Relaxation rate of a kinetically constrained three-state chain

In equilibrium the sites of an infinite chain independently hold 0, 1 or 2, with probabilities 1/3, 1/3 and 1/3. Site i is redrawn at rate 1 in the surroundings 0·0, 0·2, 1·2, 2·0 and at rate 2 in the surroundings 0·1, 1·1, 2·1 (the dot is site i), and is frozen otherwise. Bound the generator's gap Δ.

All bounds are rounded outwards (lower ones down, upper ones up). The percentage width comes from the printed bounds.

Minus the generator is H = Σhᵢ, where hᵢ = g(1 − average over site i), and the rate g depends on the context, which is written with a dot for that site. A site with 1 on its right is always mobile, so that string can spread to free any site, and only constants are invariant.

On 2 free sites (in parentheses) between fixed ones, the slowest blocks of H are
0(00,01,02,10,11,12,20,21,22)0 (and 1 more with this spectrum): [[4,−1,−1,−1,0,0,−1,0,0], [−1,6,−1,0,−2,0,0,−2,0], [−1,−1,4,0,0,−1,0,0,−1], [−1,0,0,2,0,0,−1,0,0], [0,−2,0,0,4,0,0,−2,0], [0,0,−1,0,0,2,0,0,−1], [−1,0,0,−1,0,0,4,−1,−1], [0,−2,0,0,−2,0,−1,6,−1], [0,0,−1,0,0,−1,−1,−1,4]]/3, characteristic polynomial x(x − 2)(3x² − 6x + 2)(3x² − 12x + 10)(9x³ − 36x² + 40x − 12), eigenvalues 0, (3 − √3)/3, 0.489, 1.16, (6 − √6)/3, …
1(00,01,02,11,12,20,21,22)0 (and 3 more with this spectrum): [[2,−1,−1,0,0,0,0,0], [−1,6,−1,−2,0,0,−2,0], [−1,−1,4,0,−1,0,0,−1], [0,−2,0,4,0,0,−2,0], [0,0,−1,0,2,0,0,−1], [0,0,0,0,0,2,−1,−1], [0,−2,0,−2,0,−1,6,−1], [0,0,−1,0,−1,−1,−1,4]]/3, characteristic polynomial x(3x³ − 15x² + 21x − 7)(27x⁴ − 135x³ + 225x² − 147x + 32), eigenvalues 0, 0.464, 0.485, 0.762, 1.43, …

A short certificate, checked exactly, is M = 0.2{h₁,h₂} + 0.5{h₂,h₃} + 0.3{h₃,h₄} + 0.4{h₁,h₃} + 0.6{h₂,h₄} + {h₁,h₄} + ΣᵢΣ_P aᵢ(P) g(P) Pᵢ ≥ 0, where h = Σg(P) P, with one projector P for each context:
context | g | a₁, a₂, a₃, a₄ | g − Σa
0·0 | 1 | −0.05, 0.2, 0.6, 0.2 | 0.05
0·1 | 2 | 0.2, 0.8, 0.6, 0.35 | 0.05
0·2 | 1 | 0.1, 0.35, 0.35, 0.15 | 0.05
1·1 | 2 | 0.3, 1, 0.7, −0.05 | 0.05
1·2 | 1 | 0.1, 0.3, 0.4, 0.15 | 0.05
2·0 | 1 | 0.05, 0.35, 0.4, 0.15 | 0.05
2·1 | 2 | 0.22, 0.7, 0.75, 0.28 | 0.05
The anticommutators have total weight 1 at each distance up to 3, as in H², and farther terms commute and have products ≥ 0. So the translates of M add up to at most H² − 0.05H, and Δ ≥ 0.05.

Upper bounds. A test function Σₓe^(ikx)uₓ gives Δ ≤ f/S, its Dirichlet form over its variance, per site. Below, [w] is 1 where the string w occurs and 0 elsewhere. For u = [222] at k = 0, f sums probability × rate × |change|² over one direction of each move that contributes: 0(2→0)22 1/81 × 1/3 × 1; 0(2→1)22 1/81 × 1/3 × 1; 1(2→0)22 1/81 × 1/3 × 1; 1(2→1)22 1/81 × 1/3 × 1; 22(2→0)0 1/81 × 1/3 × 1; 22(2→0)1 1/81 × 2/3 × 1; 22(2→1)0 1/81 × 1/3 × 1; 22(2→1)1 1/81 × 2/3 × 1. S is the Fourier sum of the covariances at all distances. The best few distinct bounds from each length of string, with k the best multiple of π/2 or π/3 for each u:
u | mean | covariance at distance 0, 1, … | k | S | f | Δ ≤
[0] | 1/3 | 2/9 | 0 | 2/9 | 20/81 | 10/9
[10] | 1/9 | 8/81, −1/81 | π | 10/81 | 10/81 | 1
[22] | 1/9 | 8/81, 2/81 | 0 | 4/27 | 10/81 | 5/6
[120] | 1/27 | 26/729, −1/729, −1/729 | π/2 | 28/729 | 10/243 | 15/14
[222] | 1/27 | 26/729, 8/729, 2/729 | 0 | 46/729 | 10/243 | 15/23
Optimizing u on 1, 2, 3, 4, 5 sites (2, 6, 18, 54, 162 parameters, 0.2 s) gives Δ ≤ 10/9, 0.773, 0.556, 0.457, 0.403 at k = 0, π, 0, 0, 0.

Lower bounds. Let εₘ be the least nonzero level of m consecutive terms with the worst fixed boundary. Terms more than 1 apart commute, so their products are ≥ 0, and ‖h‖ ≤ 2. Squaring the block and adding its translates, as Knabe did, then gives Δ ≥ (mεₘ − 2)/(m − 1), which no length below makes positive. More flexibly, a semidefinite program makes Σᵢⱼhᵢhⱼ/(m − |i − j|) − γΣhᵢ/m + Y⊗1 − 1⊗Y ≥ 0 on the block, where Y acts on the excited states of m − 1 terms, within each class of strings that they connect. Over all translates Y cancels and only distant products are missing, so H² ≥ γH and Δ ≥ γ.
m | largest matrix | εₘ ≥ | that boundary | unknowns in Y | γ | seconds
2 | 9 | 0.4226 | 0…0 | 21 | fails (≈ −0.24) | 0.03
3 | 27 | 0.2137 | 1…2 | 292 | 0.0406 | 0.1
4 | 81 | 0.2019 | 1…2 | 3108 | 0.108 | 9
5 | 243 | 0.1806 | 1…2 | – | not run | 0.3

What mattered at m = 3. Each version of that inequality is limited by a worst block state (uncertified), whose products at distance 0, 1, … add up to about the best γ, in units of its energy. With Y = 0 it has 24, 47, 29% of its energy on successive terms (averaged over degenerate states), whereas Y forces equal shares.
version | % of its energy in the leading contexts | products by distance | γ
Y = 0 | 2·0: 27, 0·0: 23, 1·1: 14, 2·1: 14, the rest: 22 | 1.280, −1.573, 0.001 | none
no products beyond distance 1 | 2·0: 26, 2·1: 26, 1·2: 15, 0·2: 14, the rest: 19 | 1.382, −1.491 | none
full | 1·2: 24, 2·0: 24, 0·2: 20, 2·1: 20, the rest: 12 | 1.2704, −1.2731, 0.0433 | 0.0406

So 0.108 ≤ Δ ≤ 0.403, a width of 73% of the upper bound.